Lower bounds from spin-reflection positivity for a C₁₂H₁₂ non-Kekulé diradical with one square in the Pariser–Parr–Pople model

The molecule is C₁₂H₁₂, with the SMILES [CH2]C1=CC(C(=C)C([CH2])=CC=C)=C1. Its 12 carbons, numbered in that order, have one π orbital each, and the 12 bonds are 1–2–3–4–5–6, 7–8, 9–10–11, 2–12, 4–12, 5–7 and 7–9. The Hamiltonian is H = −t Σ hᵢⱼ + U Σ nᵢ↑nᵢ↓ + Σ Vᵢⱼ(nᵢ − 1)(nⱼ − 1), where hᵢⱼ = Σσ (c†ᵢσ cⱼσ + h.c.) hops along a bond. Here t = 2.4 eV and U = 8 eV. The geometry is idealized as flat, with bonds of 1.4 Å, regular rings, radial bonds from the rings and 120° angles in the chains; 3–4–5–7, 4–5–7–9, 5–7–9–10 and 7–9–10–11 are trans. The last sum has each pair of atoms once. At r Å apart, Vᵢⱼ is the screened form U/(2√(1 + 0.6117r²)) rounded to 0.01 eV, which at the shortest distances gives 2.70 eV at 1.40 Å, 2.17 eV at 1.98 Å and 1.87 eV at 2.42 Å.

E(M) is the lowest energy of this finite lattice model with 12 π electrons and Sᶻ = M, that is, with total spin at least M. We certify these energies and the spin gap.

Bounds are rounded outwards (lower ones down, upper ones up), unless marked ≈. Differences and percentages come from the printed numbers, and errors marked < are rounded up.

Atoms 1, 3, 5, 8, 9, 11 and 12 form one sublattice, against five in the other, and we start from half the difference, M = 1. Exchange particles and holes for the down spins, with a sign on one sublattice. A state becomes a 792×792 matrix W, indexed by the occupations a of seven up electrons and b of seven down holes. H acts as L(W) = TW + WT + D∘W, where T is the spinless hopping, ∘ multiplies entries, and D(a, b) = ½Σᵢⱼ Vᵢⱼ(aᵢ − bᵢ)(aⱼ − bⱼ) with Vᵢᵢ = 8 eV. Moving one electron from atom 1 to 2 costs D = 8 − 2.7 = 5.3 eV. The matrix V has no eigenvalue below 4.59 eV, so the cross term −a·Vb is minus a Gram matrix.

Replacing a Hermitian W by |W| can't raise that term and changes no other, so some lowest state has W₀ ⪰ 0 (Lieb). If W ≻ 0 and L(W) ⪰ eW, then E(1) tr(W₀W) = tr(W₀L(W)) ≥ e tr(W₀W). This matrix form of Barta's bound needs only 792×792 factorizations for 627,264 amplitudes. The Hückel levels are ±5.6456, ±4.5886, ±3.2615, ±2.0790, ±1.1104 and 0 (twice) eV. W = 1 has L(W) = 2T, so the lowest seven give e ≈ 2×(−16.6851) = −33.3702 eV. The best determinant found gives −19.35507 eV and a converged Lanczos vector −21.14975 eV. Errors below are measured from the latter, as shares of the correlation energy between the two, 1.79468 eV.

The matrix exp(−βT) is a projected spin-density-wave state, and multiplying its entries by exp(−gD), a Jastrow factor, keeps it positive (β and g are in 1/eV). With tr W² = 1 and δ = 10⁻⁷ added to the diagonal, the largest e and the Rayleigh quotient bracket E(1) (a dash is below −100):

β | g = 0 | g = 0.02 | g = 0.05 | g = 0.07 | g = 0.1
0.2 | [−23.9, −17.3] | [−24.2, −16.6] | [−25.0, −15.5] | [−25.6, −14.6] | [−26.3, −13.2]
0.4 | [–, −19.3] | [−59, −19.7] | [−22.7, −19.6] | [−22.7, −19.3] | [−23.6, −18.4]
0.5 | [–, −19.3] | [−87, −19.8] | [−26.4, −20.18] | [−22.2, −20.0] | [−23.0, −19.4]
1 | [–, −18.4] | [–, −19.4] | [−52, −20.39] | [−38, −20.68] | [−29.8, −20.62]
2 | [–, −18.0] | [–, −19.0] | [−78, −20.17] | [−62, −20.57] | [−48, −20.67]
5 | [–, −17.9] | [–, −18.9] | [–, −20.0] | [–, −20.49] | [−99, −20.61]

The best lower bound here, at β = 0.5 and g = 0.07, errs by 59%, and the best upper bound, at β = 1 and g = 0.07, by 26%. The latter state's own lower bound is worse than that of W = 1. Lanczos vectors grown from W = 1 needn't be positive, so δ is tuned for their lower bounds.

steps | least eigenvalue of W | δ | E(1) ≥ | error | E(1) ≤ | error
4 | −0.03 | 0.1 | −26.77 | 313% | −17.276 | 216%
8 | −0.01 | 0.1 | −23.57 | 135% | −20.383 | 43%
12 | −0.02 | 0.3 | −28.01 | 382% | −20.967 | 10%
16 | −0.02 | 0.3 | −29.49 | 465% | −21.122 | 1.5%
24 | −2×10⁻⁴ | 0.003 | −25.52 | 244% | −21.14948 | 0.015%
32 | −2×10⁻⁵ | 10⁻⁴ | −21.88 | 41% | −21.14975 | <0.0006%

After 108 Lanczos steps, W's eigenvalues begin 0.850, 0.257, 0.209, 0.187 and 0.166, and 12 of the 792 are below 10⁻⁷. With δ = 10⁻⁹ it proves −21.14977 ≤ E(1) ≤ −21.14975 eV, in 5.8 s. Other sectors go the same way.

M | size of W | free electrons | E(M) ≥ | E(M) ≤ | E(M) − E(M − 1)
0 | 924 | −33.3702 | −21.1498 | −21.1497 | –
1 | 792 | −33.3702 | −21.1498 | −21.1497 | [−0.0001, 0.0001]
2 | 495 | −31.1494 | −19.7950 | −19.7949 | [1.3547, 1.3549]
3 | 220 | −26.9914 | −17.1648 | −17.1647 | [2.6301, 2.6303]
4 | 66 | −20.4684 | −13.0712 | −13.0711 | [4.0935, 4.0937]
5 | 12 | −11.2912 | −7.1625 | −7.1624 | [5.9086, 5.9088]
6 | 1 | 0.0000 | 0.0000 | 0.0000 | [7.1624, 7.1625]

So E(1) belongs to a triplet, no state lies more than 0.0001 eV below it, and the lowest state of higher spin is 1.3547 to 1.3549 eV above it, against 2.2208 eV for free electrons.